Testing a local energy checked on a grid for a hindered plane rotor

(a) A plane rotor has H = −d²/dθ² + V with V = (1/4) cos 2θ + cos 4θ, on 2π-periodic functions and in units of its rotational constant. E₀ is its lowest energy. The ground state has no node, so work among states even in θ. With c = cos θ ∈ [−1, 1], V = 8c⁴ − 15c²/2 + 3/4. Let C be the least value of Hξ/ξ at c = −1/2, 0 and 1/2, where ξ > 0 has −ξ′/ξ = (−7c³ − c) sin θ. Prove or refute the claim E₀ ≥ C.
(b) As in (a), with V = (1/4) cos 2θ + 2 cos 4θ (which becomes 16c⁴ − 31c²/2 + 7/4) and −ξ′/ξ = (−9c³ − c) sin θ.
(c) As in (a), with V = (1/4) cos 2θ + 9 cos 4θ (which becomes 72c⁴ − 143c²/2 + 35/4) and −ξ′/ξ = (4c − 21c³) sin θ.

Bounds are rounded outwards (lower ones down, upper ones up), and in the proof C is rounded towards E₀. Gaps and percentages come from the rounded numbers as printed.

(a) The local energy is 8c⁴ − 15c²/2 + 3/4 + (−28c⁴ + 19c² + 1) − (−49c⁸ + 35c⁶ + 13c⁴ + c²) = 49c⁸ − 35c⁶ − 33c⁴ + 21c²/2 + 7/4, with the values
  c = −1/2: 49/256 − 35/64 − 33/16 + 21/8 + 7/4 = 501/256
  c = 0: 7/4
  c = 1/2: 49/256 − 35/64 − 33/16 + 21/8 + 7/4 = 501/256
so C = 7/4 = 1.75. But as c → 1 it tends to 49 − 35 − 33 + 21/2 + 7/4 = −27/4, which is lower, so Barta's inequality with ξ does not give C.

Take ψ = 1 − c²/4, so that ψ′ = (c/2) sin θ. Averaging over the normalized measure, ⟨cⁿ⁺²⟩/⟨cⁿ⟩ = (n + 1)/(n + 2) and odd moments vanish, so ⟨c²⟩ = 1/2, ⟨c⁴⟩ = 3/8, ⟨c⁶⟩ = 5/16 and ⟨c⁸⟩ = 35/128. Then
  norm = ⟨c⁴/16 − c²/2 + 1⟩ = 3/128 − 1/4 + 1 = 99/128
  kinetic = ⟨−c⁴/4 + c²/4⟩ = −3/32 + 1/8 = 1/32
  potential = ⟨c⁸/2 − 143c⁶/32 + 755c⁴/64 − 63c²/8 + 3/4⟩ = 35/256 − 715/512 + 2265/512 − 63/16 + 3/4 = −3/128
and E₀ ≤ (1/32 − 3/128)/(99/128) = 1/99 < 0.011. That is less than C, so the claim is false.

A valid lower bound. For real W(θ), integrating ‖ψ′ + Wψ‖² by parts gives H = A†A + U, with A = d/dθ + W and U = V + W′ − W². As A†A ≥ 0, E₀ ≥ inf U, and a number lies under U if the difference can be written with no negative term. With W = (bc³ + ac) sin θ, U = b²c⁸ + (2ab − b²)c⁶ + (a² − 2ab + 4b + 8)c⁴ + (−a² + 2a − 3b − 15/2)c² + 3/4 − a, and inf U is largest near a = 0.787 and b = −1.96. For W = (4c/5 − 2c³) sin θ,
  W′ = −8c⁴ + 38c²/5 − 4/5 and W² = −4c⁸ + 36c⁶/5 − 96c⁴/25 + 16c²/25
  U = 4c⁸ − 36c⁶/5 + 96c⁴/25 − 27c²/50 − 1/20
  U + 29/400 = 4c⁸ − 36c⁶/5 + 96c⁴/25 − 27c²/50 + 9/400 = 4(c⁴ − 9c²/10 + 3/40)² ≥ 0
so E₀ ≥ −29/400 > −0.073.

So −0.073 ≤ E₀ ≤ 0.011, a gap of 8.7% of the zero-point energy (0.970). Numerically (uncertified) E₀ ≈ −0.0377. On the same scale the lower bound misses it by 3.6%, and the upper by 5.0%. C = 1.75 lies above the numerical E₀ by 184% of that scale.

(b) The local energy is 16c⁴ − 31c²/2 + 7/4 + (−36c⁴ + 25c² + 1) − (−81c⁸ + 63c⁶ + 17c⁴ + c²) = 81c⁸ − 63c⁶ − 37c⁴ + 17c²/2 + 11/4, with the values
  c = −1/2: 81/256 − 63/64 − 37/16 + 17/8 + 11/4 = 485/256
  c = 0: 11/4
  c = 1/2: 81/256 − 63/64 − 37/16 + 17/8 + 11/4 = 485/256
so C = 485/256 > 1.89. But as c → 1 it tends to 81 − 63 − 37 + 17/2 + 11/4 = −31/4, which is lower, so Barta's inequality with ξ does not give C.

Take ψ = 1 − c²/3, so that ψ′ = (2c/3) sin θ. Averaging over the normalized measure, ⟨cⁿ⁺²⟩/⟨cⁿ⟩ = (n + 1)/(n + 2) and odd moments vanish, so ⟨c²⟩ = 1/2, ⟨c⁴⟩ = 3/8, ⟨c⁶⟩ = 5/16 and ⟨c⁸⟩ = 35/128. Then
  norm = ⟨c⁴/9 − 2c²/3 + 1⟩ = 1/24 − 1/3 + 1 = 17/24
  kinetic = ⟨−4c⁴/9 + 4c²/9⟩ = −1/6 + 2/9 = 1/18
  potential = ⟨16c⁸/9 − 223c⁶/18 + 955c⁴/36 − 50c²/3 + 7/4⟩ = 35/72 − 1115/288 + 955/96 − 25/3 + 7/4 = −1/48
and E₀ ≤ (1/18 − 1/48)/(17/24) = 5/102 < 0.05. That is less than C, so the claim is false.

A valid lower bound. With W = (bc³ + ac) sin θ, U = b²c⁸ + (2ab − b²)c⁶ + (a² − 2ab + 4b + 16)c⁴ + (−a² + 2a − 3b − 31/2)c² + 7/4 − a, and inf U is largest near a = 1.74 and b = −3.79. For W = (5c/3 − 11c³/3) sin θ,
  W′ = −44c⁴/3 + 43c²/3 − 5/3 and W² = −121c⁸/9 + 77c⁶/3 − 15c⁴ + 25c²/9
  U = 121c⁸/9 − 77c⁶/3 + 49c⁴/3 − 71c²/18 + 1/12
  U + 53/200 = (121/9)(c⁴ − 21c²/22 + 3/20)² + (1/20)(c² − 17/18)² + 1/810 ≥ 0
so E₀ ≥ −53/200 > −0.27.

So −0.27 ≤ E₀ ≤ 0.05, a gap of 17% of the zero-point energy (1.87). Numerically (uncertified) E₀ ≈ −0.130. On the same scale the lower bound misses it by 7.5%, and the upper by 9.6%. C ≈ 1.895 lies above the numerical E₀ by 108% of that scale.

(c) The local energy is 72c⁴ − 143c²/2 + 35/4 + (−84c⁴ + 71c² − 4) − (−441c⁸ + 609c⁶ − 184c⁴ + 16c²) = 441c⁸ − 609c⁶ + 172c⁴ − 33c²/2 + 19/4, with the values
  c = −1/2: 441/256 − 609/64 + 43/4 − 33/8 + 19/4 = 917/256
  c = 0: 19/4
  c = 1/2: 441/256 − 609/64 + 43/4 − 33/8 + 19/4 = 917/256
so C = 917/256 > 3.58. But as c → 1 it tends to 441 − 609 + 172 − 33/2 + 19/4 = −31/4, which is lower, so Barta's inequality with ξ does not give C.

Take ψ = 1 + c², so that ψ′ = −2c sin θ. Averaging over the normalized measure, ⟨cⁿ⁺²⟩/⟨cⁿ⟩ = (n + 1)/(n + 2) and odd moments vanish, so ⟨c²⟩ = 1/2, ⟨c⁴⟩ = 3/8, ⟨c⁶⟩ = 5/16 and ⟨c⁸⟩ = 35/128. Then
  norm = ⟨c⁴ + 2c² + 1⟩ = 3/8 + 1 + 1 = 19/8
  kinetic = ⟨−4c⁴ + 4c²⟩ = −3/2 + 2 = 1/2
  potential = ⟨72c⁸ + 145c⁶/2 − 249c⁴/4 − 54c² + 35/4⟩ = 315/16 + 725/32 − 747/32 − 27 + 35/4 = 3/4
and E₀ ≤ (1/2 + 3/4)/(19/8) = 10/19 < 0.53. That is less than C, so the claim is false.

A valid lower bound. With W = (bc³ + ac) sin θ, U = b²c⁸ + (2ab − b²)c⁶ + (a² − 2ab + 4b + 72)c⁴ + (−a² + 2a − 3b − 143/2)c² + 35/4 − a, and inf U is largest near a = 6.21 and b = −12.6. For W = (6c − 12c³) sin θ,
  W′ = −48c⁴ + 48c² − 6 and W² = −144c⁸ + 288c⁶ − 180c⁴ + 36c²
  U = 144c⁸ − 288c⁶ + 204c⁴ − 119c²/2 + 11/4
  U + 17/5 = 144c⁸ − 288c⁶ + 204c⁴ − 119c²/2 + 123/20 = 144(c⁴ − c² + 1/5)² + (12/5)(c² − 19/48)² + 67/4800 ≥ 0
so E₀ ≥ −17/5 = −3.4.

So −3.40 ≤ E₀ ≤ 0.53, a gap of 58% of the zero-point energy (6.74). Numerically (uncertified) E₀ ≈ −2.258. On the same scale the lower bound misses it by 17%, and the upper by 41%. C ≈ 3.582 lies above the numerical E₀ by 87% of that scale.